Three polarized electrons on a sphere around a monopole

Three polarized electrons move on a continuous sphere of radius R = 2 bohr, pierced evenly by six flux quanta (all Landau levels, no Zeeman term). In units of R and ħ²/mR², and with kinetic momenta π, H = Σ½πᵢ² + ΣV over three pairs, with V = 2/r along the chord r. E is the lowest level with L = 2.

Bounds are rounded outwards (lower ones down, upper ones up). Gaps come from the printed numbers.

Shells l = 3, 4, 5, 6, … have energies 1.5, 5.5, 10.5, 16.5, … This symmetry first occurs in the configuration (3)³, and has 1, 2, 3, 2, 5, 1, 3, … multiplets at kinetic energies 4.5, 8.5, 12.5, 13.5, 17.5, 19.5, 21.5, … So r ≤ 2 gives E ≥ 4.5 + 3 × 1 = 7.5.

In Legendre polynomials 1/r = ΣPₖ and r = 4/3 − (4/5)P₁ − (4/21)P₂ − (4/45)P₃ − (4/77)P₄ − … By exchange symmetry and angular momentum J, that state and the first of some other symmetries have these numbers of pairs.
pair | J | ⟨1/r⟩ = ⟨P₀⟩ + ⟨P₁⟩ + … | ⟨r⟩ | L = 2 | L = 3 | L = 0 | L = 4
(3)², antisymmetric | 1 | 1 − 11/16 + 5/16 − 1/12 + 1/132 + … = 315/572 | 119/65 | 9/7 | 3/14 | 0 | 11/14
(3)², antisymmetric | 3 | 1 − 3/8 − 5/72 + 1/12 − 1/132 + … = 1615/2574 | 1.63968 | 2/3 | 2 | 3 | 2/3
(3)², antisymmetric | 5 | 1 + 3/16 − 25/144 − 1/12 − 17/1452 + … ≈ 0.918327 | 1.22444 | 22/21 | 11/14 | 0 | 65/42
For L = 2, first order is 4.5 + 2 × (0.70804 + 0.41829 + 0.96206), so E ≤ 8.677. Bazley's V ≥ Π(ΠV⁻¹Π)⁻¹Π, with Π projecting on this configuration, puts 1/⟨r⟩ for ⟨1/r⟩, giving 4.5 + 2 × (0.70228 + 0.40658 + 0.85559) ≈ 8.429. The untouched levels start at 8.5, so E ≥ 8.428.

Projecting V + c on all products under a kinetic cut leaves the others above cut − 3c. For example 1/(V + 13.9) ≈ 0.0636 − 0.00629P₁ − 0.00507P₂ − 0.00422P₃ − … Against Rayleigh–Ritz there, relative to the Coulomb shift 4.10:
cut | multiplets | c | lower | upper | gap | time
12.5 | 3 | 1.2 | 8.565 | 8.629 | 1.6% | 20 ms
17.5 | 8 | 2.9 | 8.592 | 8.611 | 0.46% | 50 ms
23.5 | 20 | 4.9 | 8.5997 | 8.6062 | 0.16% | 90 ms
34.5 | 43 | 8.6 | 8.6021 | 8.6052 | 0.076% | 0.34 s
50.5 | 95 | 13.9 | 8.6034 | 8.6046 | 0.029% | 3.4 s
At the last cut c = 0 would give 8.6012. Altogether 8.6034 ≤ E ≤ 8.6046. In the trial state's main configurations, the projected (and trial) state has weight 0.988 (0.987) in (3)³, 0.010 (0.010) in (3)²(4) and 0.002 (0.002) in (3)(4)², and its pairs average P₁ ≈ −0.332 (−0.332), P₂ ≈ 0.030 (0.029) and P₃ ≈ −0.027 (−0.027).

The same method encloses those other symmetries' lowest levels.
symmetry | first in | first order | lowest level | against E
L = 3 | (3)³ | 4.5 + 2 × (0.11801 + 1.25486 + 0.72154) ≈ 8.689 | [8.6162, 8.6178] | 0.0116 to 0.0144 above
L = 0 | (3)³ | 4.5 + 2 × (1.88228) ≈ 8.265 | [8.25679, 8.25690] | 0.34650 to 0.34781 below
L = 4 | (3)³ | 4.5 + 2 × (0.43269 + 0.41829 + 1.42122) ≈ 9.044 | [8.9343, 8.9369] | 0.3297 to 0.3335 above